A moment bootstrap for the extended Hubbard model on a branched chain with five sites per cell at n = 1/5

Spin-½ electrons move on an infinite one-dimensional lattice with sites A, B, C, D and E in each cell. Each cell's bonds, with the far end's cell offset in brackets, are of four types:
  α: A–D
  β: B–C, C–E
  γ: C–D
  δ: B–E(1)
Coordination numbers are 1 for A, 2 for B, D and E, and 3 for C.

  H = Σ_bonds [−t T_ij + V n_i n_j] + Σ_sites U d_i,

with T_ij = Σ_σ (c†_iσ c_jσ + h.c.), n_i = n_i↑ + n_i↓ and d_i = n_i↑ n_i↓. Here t = 1, V = 0.5 and U = 4. There are n = 1/5 electrons per site, or 1 per cell, and e is the ground-state energy per site. Which families of operators raise the lower bound on e most?

Bounds on e are rounded outwards (lower ones down, upper ones up). Gaps and percentages come from the rounded bounds.

For any operators O_a, the matrix ⟨O_a† O_b⟩ is positive semidefinite. The expectation values (moments) of a ground state averaged over the symmetries of H obey this. So the least energy of all symmetric moments that do, and that have the given density, is a lower bound, which a sum of squares certifies. Sites are named by position, so B1 is site B of cell 1. The equations of motion
  [c↑(A0), H] = 4 n↓(A0) c↑(A0) − c↑(D0) + 0.5 n(D0) c↑(A0),
  [c↑(B0), H] = 4 n↓(B0) c↑(B0) − [c↑(C0) + c↑(E1)] + 0.5 [n(C0) + n(E1)] c↑(B0),
  [c↑(C0), H] = −[c↑(B0) + c↑(D0) + c↑(E0)] + 4 n↓(C0) c↑(C0) + 0.5 [n(B0) + n(D0) + n(E0)] c↑(C0)
suggest which O to try.

Positive density matrices on single bonds, kept throughout, give e ≥ −0.44287. At that optimum the amplitudes g = ⟨c†_i↑ c_j↑⟩ around site C have Σg² = 2 × 0.150² + 0.103² ≈ 0.056, within Pauli's limit ⟨n↑⟩(1 − ⟨n↑⟩) = 0.182 × 0.818 ≈ 0.149. Operators are taken from windows: those of radius 0 to 2, counted in bonds, around the sites A0 B0 C0 D0 hold 4, 6 and 8 sites. Taking as O every c_i and c†_i in the largest window gains nothing at this precision. That optimum has Σg² = 2 × 0.150² + 0.103² ≈ 0.056. The site is empty, spin up, spin down or doubly occupied with probabilities 0.636, 0.182, 0.182 and 0, for which Cauchy–Schwarz allows 0.182(√0.636 + √0)² ≈ 0.116. Adding b_iσ = (2n_i,−σ − 1)c_iσ gives −0.43908.

Upper bounds come from trial states. Uncorrelated sites, filled at random so as to minimize just the on-site terms, have energy 0.02. A Hartree–Fock state in a doubled cell (local spins up to 0.19, hardly any net spin) gives e ≤ −0.39132. Matrix-product states of bond dimension 16, 40 and 100 give e ≤ −0.39841, −0.39858 and −0.39860. A gap is the distance from a lower bound to −0.39860, relative to the energy 0.02 + 0.39860 = 0.41860 gained over the uncorrelated sites.

Each round now tries every remaining family and keeps the best. One-site operators fill the window of radius 2, and the others that of radius 1, which has 5 bonds. Here a pair i, j is a bond; a triple i, j, k is any three connected sites; l is two bonds from i; ñ_i = n_i − 1; S is the spin. Adjoints and all spin components are included. The 3-site ρ is the density matrix of the sites A0 C0 D0, B0 C0 D0, B0 C0 E0 and B0 C0 E1. A ground state also has ⟨[H, O]⟩ = 0, which is tried for number-conserving O of low degree whose equation needs no new moments. Each entry is the rise of the rounded lower bound, in percent of the distance 0.04048 from −0.43908 to the upper bound, and 0 stands for anything under 0.05.
family | new moments at first | round 1 | round 2 | round 3 | round 4 | round 5 | round 6
{n_i, n_i², S_i, c†_i c_j} | 155 | 23.6 | 0.8 | 0.3 | 0 | 0 | 0
{c_i c_i, c_i c_j} | 50 | 0 | 0 | 0.1 | 0 | 0 | 0
ñ_i c_j | 112 | 16.2 | 2.6 | 0.9 | 0.3 | 0.6 | kept
S_i c_j | 128 | 38.2 | kept | kept | kept | kept | kept
c†_i c_j c_j | 109 | 0 | 1.8 | 0.7 | 0.2 | 0.2 | 0.2
S_i b_j | 128 | 36.4 | 0.5 | 0.7 | 0.3 | 0.2 | 0
ñ_i b_j | 112 | 16.1 | 1.9 | 1.0 | kept | kept | kept
c†_i c_j c_k | 409 | 35.9 | 18.9 | kept | kept | kept | kept
c_i c_j c_k | 84 | 0 | 0 | 0.5 | 0 | 0 | 0
S_i c_l | 136 | 15.0 | 18.6 | 0.8 | 0.2 | 0.2 | 0.1
3-site ρ | 269 | 0 | 1.8 | 0.5 | 0 | 0 | 0
⟨[H, O]⟩ = 0 | 0 | no equations | no equations | 0.8 | 0.9 | kept | kept
Once S_i c_j is in, the gain from 3-site ρ grows from 0% to 1.8%. Most of what S_i b_j offered in round 1 is also supplied by S_i c_j. Most of what {n_i, n_i², S_i, c†_i c_j} offered in round 1 is also supplied by S_i c_j.

In the ladder each row adds to those above it. The last columns are some uncertified means at one optimum. Sums and limits use their unrounded values.
added | moments | largest matrix | seconds for this solve alone | lower bound | gap | T_ij on α | T_ij on β | T_ij on γ | T_ij on δ | S_i·S_j on β | Σg² | its Cauchy–Schwarz limit
bonds only | 46 | 4 | <0.1 | −0.44287 | 11% | 0.106 | 0.600 | 0.413 | 0.494 | 0.000 | 0.056 | 0.116
c_i | 60 | 8 | <0.1 | −0.44287 | 11% | 0.106 | 0.600 | 0.414 | 0.494 | 0.000 | 0.056 | 0.116
b_i | 99 | 16 | <0.1 | −0.43908 | 9.7% | 0.149 | 0.566 | 0.459 | 0.455 | 0.000 | 0.053 | 0.114
S_i c_j | 227 | 26 | <0.1 | −0.42362 | 6.0% | 0.187 | 0.529 | 0.483 | 0.410 | −0.007 | 0.050 | 0.124
c†_i c_j c_k | 760 | 56 | 1 | −0.41596 | 4.1% | 0.179 | 0.534 | 0.476 | 0.419 | −0.014 | 0.050 | 0.129
ñ_i b_j | 1016 | 66 | 2 | −0.41555 | 4.0% | 0.178 | 0.535 | 0.476 | 0.418 | −0.014 | 0.050 | 0.130
⟨[H, O]⟩ = 0 | 1016 | 66 | 2 | −0.41518 | 4.0% | 0.153 | 0.550 | 0.460 | 0.431 | −0.015 | 0.051 | 0.132
ñ_i c_j | 1185 | 76 | 3 | −0.41494 | 3.9% | 0.153 | 0.550 | 0.465 | 0.423 | −0.015 | 0.051 | 0.132
c†_i c_j c_j | 1414 | 86 | 4 | −0.41487 | 3.9% | 0.153 | 0.550 | 0.465 | 0.422 | −0.015 | 0.051 | 0.132
all the others at once | 2194 | 106 | 10 | −0.41482 | 3.9% | 0.154 | 0.550 | 0.466 | 0.421 | −0.015 | 0.051 | 0.132

From the bound −0.41487 after round 6, leaving out c†_i c_j c_k costs 0.00583; c_i costs 0.00285; b_i costs 0.00052; ⟨[H, O]⟩ = 0 costs 0.00048; ñ_i c_j costs 0.00023; S_i c_j costs 0.00016; ñ_i b_j costs 0.00009; c†_i c_j c_j costs 0.00007.

The gap 0.01622 of the best bound splits among the terms of H by the difference of their uncertified means:
term | coefficient per site | mean in the bound | in the best trial state | part of the gap
d_i on B and E | 1.6 | 0.00217 | 0.00177 | −0.0006
d_i on C | 0.8 | 0.00395 | 0.00285 | −0.0009
T_ij on α bonds | −0.2 | 0.15352 | 0.19526 | −0.0083
T_ij on β bonds | −0.4 | 0.54962 | 0.50475 | 0.0179
n_i n_j on β bonds | 0.2 | 0.01976 | 0.01748 | −0.0005
T_ij on γ bonds | −0.2 | 0.46550 | 0.51834 | −0.0106
T_ij on δ bonds | −0.2 | 0.42135 | 0.32599 | 0.0191
Five smaller terms, not listed, make up 0.0001.

Result: −0.41482 ≤ e ≤ −0.39860, a gap of 3.9%. The best mean-field energy found, −0.39132, is too high by 0.00728 to 0.02350.